The lowest band of a two-dimensional electron in a reversing magnetic field

H = −∂²/∂x² + (−i∂/∂y − A(x))² + V(x) acts in the continuum plane. The field B = A′ is −2 for x < 0, −1 for 0 < x < 2, 1 for 2 < x < 2.5 and 1 for x > 2.5, and A(0) = 0. V is 0.5 for 0 < x < 2 and −0.5 for 2 < x < 2.5, and otherwise 0. Enclose E, the bottom of the spectrum.

Bounds are rounded outwards (lower ones down, upper ones up), and the least values of G and the parabolas' minima are rounded down. Gaps come from the printed numbers.

Here A = −2x, −x, x − 4 and x − 4 in turn. For ψ = e^(iky)f(x), the potential for f is (A − k)² + V, with lowest level E(k). The commutator of the two velocities gives H ≥ −B + V ≥ −1.5. Dropping the field altogether gives −0.001.

From above, take f = 9 + 16x − 4x² on −0.5 < x < 4.5, and 0 elsewhere.
x | ∫f² | ∫f′² | ∫Af² | ∫A²f²
−0.5 to 0 | 214/15 | 488/3 | 221/60 | 158/105
0 to 2 | 12286/15 | 512/3 | −15262/15 | 154648/105
2 to 2.5 | 4564/15 | 8/3 | −64019/120 | 197759/210
2.5 to 4.5 | 7936/15 | 992/3 | −7232/15 | 55808/105
The best k is ⟨A⟩ ≈ −1.21765, with energy 0.4000 + 1.7685 − 1.4827 + 0.1544 (the last from V), so E ≤ 0.841.

At k = −1.3, for any continuous F, expanding ∫(f′ + Ff)² ≥ 0 bounds E(k) by the least of G = F′ − F² + (A + 1.3)² + V.
x | F | G | least
below 0 | −1.64 + 1.8x | 0.8004 + 0.704x + 0.76x² | 0.637
0 to 0.25 | −1.64 + 1.12x | 0.6204 + 1.0736x − 0.2544x² | 0.620
0.25 to 0.5 | −1.58 + 0.88x | 0.5736 + 0.1808x + 0.2256x² | 0.632
0.5 to 0.75 | −1.54 + 0.8x | 0.6184 − 0.136x + 0.36x² | 0.640
0.75 to 1 | −1.48 + 0.72x | 0.7196 − 0.4688x + 0.4816x² | 0.638
1 to 1.25 | −1.36 + 0.6x | 0.9404 − 0.968x + 0.64x² | 0.612
1.25 to 1.5 | −1.21 + 0.48x | 1.2059 − 1.4384x + 0.7696x² | 0.610
1.5 to 1.75 | −0.97 + 0.32x | 1.5691 − 1.9792x + 0.8976x² | 0.619
1.75 to 2 | −0.55 + 0.08x | 1.9675 − 2.512x + 0.9936x² | 0.614
2 to 2.25 | −2.31 + 0.96x | 2.4139 − 0.9648x + 0.0784x² | 0.640
2.25 to 2.5 | −2.67 + 1.12x | 0.7811 + 0.5808x − 0.2544x² | 0.643
2.5 to 2.75 | −1.67 + 0.72x | 5.2211 − 2.9952x + 0.4816x² | 0.626
2.75 to 3 | −1.89 + 0.8x | 4.5179 − 2.376x + 0.36x² | 0.629
3 to 3.25 | −2.01 + 0.84x | 4.0899 − 2.0232x + 0.2944x² | 0.624
3.25 to 3.5 | −2.01 + 0.84x | 4.0899 − 2.0232x + 0.2944x² | 0.613
3.5 to 3.75 | −2.01 + 0.84x | 4.0899 − 2.0232x + 0.2944x² | 0.615
3.75 to 4 | −2.01 + 0.84x | 4.0899 − 2.0232x + 0.2944x² | 0.642
above 4 | −2.25 + 0.9x | 3.1275 − 1.35x + 0.19x² | 0.767
So E(−1.3) ≥ 0.610, against an uncertified estimate of 0.695.

Outside −6 ≤ k ≤ 4, |A − k| ≥ 4 for 0 ≤ x ≤ 2.5. Any zero of A − k then has 2.5 magnetic lengths of uniform field on each side. Cut out with Neumann ends, that oscillator starts above 0.98|B|, and the potential is higher everywhere else, so E(k) ≥ 0.98. In between, E(k) − k² is a minimum of functions linear in k, so it's concave and lies above its chords. Fine step potentials bound E(k) at each node:
k | E(k) ≥ | parabola below E back to the last node (rounded) | its minimum
−6 | 20.290 | – | –
−2 | 1.084 | k² + 3.1985k + 3.4810 | 1.084 at −2
−1.3 | 0.694 | k² + 2.7429k + 2.5697 | 0.688 at −1.37
−1.2 | 0.695 | k² + 2.5100k + 2.2670 | 0.691 at −1.26
−1 | 0.726 | k² + 2.3550k + 2.0810 | 0.694 at −1.18
−0.6 | 0.860 | k² + 1.9350k + 1.6610 | 0.724 at −0.97
0 | 0.983 | k² + 0.8050k + 0.9830 | 0.820 at −0.40
1 | 0.999 | k² − 0.9840k + 0.9830 | 0.740 at 0.49
2 | 0.999 | k² − 3.0000k + 2.9990 | 0.749 at 1.50
3 | 0.999 | k² − 5.0000k + 6.9990 | 0.749 at 2.50
4 | 0.999 | k² − 7.0000k + 12.9990 | 0.749 at 3.50
The weakest stretch, −2 to −1.3, gives E ≥ 0.688.

Finite elements at k = −1.252 give E ≤ 0.693602. Adding nodes where the bound is weakest, with each E(k) bounded to five places:
nodes | weakest k | lower | gap/max abs(B) | seconds
2 | −0.04 | −16 | 8.3 | 0.9
4 | −1.39 | −1.0 | 0.85 | 2
7 | −1.54 | 0.43 | 0.13 | 2
11 | −1.37 | 0.6897 | 0.0020 | 4
15 | −1.25 | 0.693531 | 3.6e-5 | 5
With 15 nodes, the parabolas stay above the unrounded upper bound outside [−1.3, −1.24], so any minimizing k lies there.

At k = −1.252, ⟨x⟩ ≈ 2.33, ⟨(A − k)²⟩ ≈ 0.288 and E″ ≈ 1.2, and the regions hold 0.0038, 0.3300, 0.2275 and 0.4387 of the state (uncertified). The band dips at least 0.306 below the bulk Landau level 1.